30 free fermions in a floor plan of twelve rectangles

· · A B · ·
· C D E F G
· H I J · ·
K L · · · ·

The lettered columns are 2, 2, 2, 2, 1 and 2 wide, and the rows, from the top, 3, 2, 2 and 2 high. Spinless fermions fill the lowest 30 levels λₙ of the continuum −∇² in their union, which has hard walls. Bound each level and the total energy. Which particle numbers close a shell?

Bounds, including those on the gaps between levels, are rounded outwards (lower ones down, upper ones up). Gaps and percentages come from the printed bounds.

With area 50, the Li–Yau bound on the sum is 2π×30²/50 ≥ 113.0. Cutting the region into rectangles, and freeing each side that isn't entirely wall, lowers every level. A rectangle's levels are π² times the sum of (half-waves/length)² along x and y:

piece | size | hard on | levels/π²
AB | 4×3 | left, right, top | (1/4)² + (1/6)² = 13/144; (1/2)² + (1/6)² = 5/18; (1/4)² + (1/2)² = 5/16; (1/2)² + (1/2)² = 1/2; (3/4)² + (1/6)² = 85/144; (1/4)² + (5/6)² = 109/144; (3/4)² + (1/2)² = 13/16; too high: (1/2)² + (5/6)² = 17/18
CH | 2×4 | left, top | (1/4)² + (1/8)² = 5/64; (1/4)² + (3/8)² = 13/64; (1/4)² + (5/8)² = 29/64; (3/4)² + (1/8)² = 37/64; (3/4)² + (3/8)² = 45/64; too high: (1/4)² + (7/8)² = 53/64
DEIJ | 4×4 | bottom | 0 + (1/8)² = 1/64; (1/4)² + (1/8)² = 5/64; 0 + (3/8)² = 9/64; (1/4)² + (3/8)² = 13/64; (1/2)² + (1/8)² = 17/64; 0 + (5/8)² = 25/64; (1/2)² + (3/8)² = 25/64; (1/4)² + (5/8)² = 29/64; (3/4)² + (1/8)² = 37/64; (1/2)² + (5/8)² = 41/64; (3/4)² + (3/8)² = 45/64; 0 + (7/8)² = 49/64; too high: (1/4)² + (7/8)² = 53/64
FG | 3×2 | right, bottom, top | (1/6)² + (1/2)² = 5/18; (1/2)² + (1/2)² = 1/2; too high: (5/6)² + (1/2)² = 17/18
KL | 4×2 | left, right, bottom | (1/4)² + (1/4)² = 1/8; (1/2)² + (1/4)² = 5/16; (1/4)² + (3/4)² = 5/8; (3/4)² + (1/4)² = 5/8; (1/2)² + (3/4)² = 13/16; too high: 1 + (1/4)² = 17/16

Hard partitions raise every level:

piece | size | levels/π²
ABDEIJ | 4×7 | (1/4)² + (1/7)² = 65/784; (1/4)² + (2/7)² = 113/784; (1/4)² + (3/7)² = 193/784; (1/2)² + (1/7)² = 53/196; (1/2)² + (2/7)² = 65/196; (1/4)² + (4/7)² = 305/784; (1/2)² + (3/7)² = 85/196; (1/4)² + (5/7)² = 449/784; (1/2)² + (4/7)² = 113/196; (3/4)² + (1/7)² = 457/784; (3/4)² + (2/7)² = 505/784; (3/4)² + (3/7)² = 585/784; (1/2)² + (5/7)² = 149/196; (1/4)² + (6/7)² = 625/784; (3/4)² + (4/7)² = 697/784; (1/2)² + (6/7)² = 193/196; 1 + (1/7)² = 50/49; (1/4)² + 1 = 17/16; (3/4)² + (5/7)² = 841/784; 1 + (2/7)² = 53/49; too high: 1 + (3/7)² = 58/49
CH | 2×4 | (1/2)² + (1/4)² = 5/16; (1/2)² + (1/2)² = 1/2; (1/2)² + (3/4)² = 13/16; 1 + (1/4)² = 17/16; too high: (1/2)² + 1 = 5/4
FG | 3×2 | (1/3)² + (1/2)² = 13/36; (2/3)² + (1/2)² = 25/36; too high: (1/3)² + 1 = 10/9
KL | 4×2 | (1/4)² + (1/2)² = 5/16; (1/2)² + (1/2)² = 1/2; (3/4)² + (1/2)² = 13/16; (1/4)² + 1 = 17/16; too high: (1/2)² + 1 = 5/4

Crouzeix–Raviart levels μₙ on triangles of diameter at most h give 1/λₙ ≤ 1/μₙ + (0.1893h)² (Liu). This proves λ₃₅ ≥ 10.9, which lets the Lehmann–Goerisch method turn 34 piecewise polynomial Ritz functions into lower bounds. Level by level, there are four lower bounds and two upper ones:

n | ≥ cut | ≥ enclosing 11×9 box | ≥ Liu | ≥ Lehmann | ≤ Ritz | ≤ partitioned
1 | 0.154 | 0.203 | 0.608 | 0.61187 | 0.61188 | 0.819
2 | 0.771 | 0.448 | 1.164 | 1.16922 | 1.16923 | 1.423
3 | 0.771 | 0.568 | 1.546 | 1.55499 | 1.55501 | 2.430
4 | 0.891 | 0.813 | 2.123 | 2.14592 | 2.14594 | 2.669
5 | 1.233 | 0.855 | 2.273 | 2.28802 | 2.28804 | 3.085
6 | 1.387 | 1.178 | 2.540 | 2.56184 | 2.56186 | 3.085
7 | 2.004 | 1.221 | 3.020 | 3.04221 | 3.04223 | 3.274
8 | 2.004 | 1.422 | 3.198 | 3.21927 | 3.21929 | 3.565
9 | 2.621 | 1.426 | 3.254 | 3.27585 | 3.27586 | 3.840
10 | 2.741 | 1.792 | 3.801 | 3.82779 | 3.82780 | 4.281
11 | 2.741 | 1.830 | 3.938 | 3.96926 | 3.96927 | 4.935
12 | 3.084 | 2.031 | 4.370 | 4.41379 | 4.41381 | 4.935
13 | 3.084 | 2.161 | 4.607 | 4.64948 | 4.64949 | 5.653
14 | 3.855 | 2.275 | 5.204 | 5.25698 | 5.25700 | 5.691
15 | 3.855 | 2.401 | 5.410 | 5.47021 | 5.47023 | 5.754
16 | 4.472 | 2.526 | 5.478 | 5.53655 | 5.53658 | 6.358
17 | 4.472 | 2.683 | 5.785 | 5.85010 | 5.85013 | 6.854
18 | 4.934 | 3.058 | 6.084 | 6.15392 | 6.15395 | 7.365
19 | 4.934 | 3.127 | 6.653 | 6.73405 | 6.73410 | 7.503
20 | 5.705 | 3.135 | 7.005 | 7.09968 | 7.09975 | 7.868
21 | 5.705 | 3.254 | 7.158 | 7.26483 | 7.26490 | 8.020
22 | 5.825 | 3.372 | 7.531 | 7.66123 | 7.66135 | 8.020
23 | 6.168 | 3.423 | 7.623 | 7.73533 | 7.73548 | 8.775
24 | 6.168 | 3.780 | 7.691 | 7.80657 | 7.80677 | 9.719
25 | 6.322 | 3.988 | 8.369 | 8.50451 | 8.50480 | 10.072
26 | 6.939 | 4.033 | 8.413 | 8.55780 | 8.55804 | 10.487
27 | 6.939 | 4.118 | 9.116 | 9.28806 | 9.28877 | 10.487
28 | 7.470 | 4.351 | 9.457 | 9.62735 | 9.62849 | 10.487
29 | 7.556 | 4.468 | 9.669 | 9.85707 | 9.85811 | 10.588
30 | 8.019 | 4.484 | 9.790 | 9.98639 | 9.98809 | 10.676

Below, bracketing sums the cut and partitioned columns, and the finer Liu row and the last row sum theirs. The other rows are separate runs. Rows with a polynomial degree use Lehmann–Goerisch and Ritz, on meshes that are plain or graded towards the re-entrant corners. Liu's totals are compared with the last upper bound.

method | size | total ≥ | total ≤ | gap/upper | time
bracketing | 5 and 4 pieces | 122 | 189 | 35% | –
Liu, h = 0.75 | 622 edges | 137.1 | – | 17% | 80 ms
Liu, h = 0.19 | 10408 edges | 162.8 | – | 1.4% | 2.0 s
degree 2 | 183 functions | no bound, as Ritz value 34 is 11.79 | 175.0 | – | 10 ms
degree 3 | 439 functions | no bound, as Ritz value 34 is 10.97 | 166.0 | – | 20 ms
degree 3, graded | 949 functions | no bound, as Ritz value 34 is 10.95 | 165.7 | – | 50 ms
degree 5, graded | 4181 functions | 165.1201 | 165.1263 | 0.0038% | 0.5 s

With λ₃₁ ≥ 10.23371, the lower bounds' mean spacing is 0.321. The widest proved gaps follow 26 particles (at least 0.730, or 2.3 spacings), 24 particles (at least 0.697, or 2.2 spacings) and 13 particles (at least 0.607, or 1.9 spacings). Even the narrowest, after 25 particles, is at least 0.053, so all 30 levels are simple.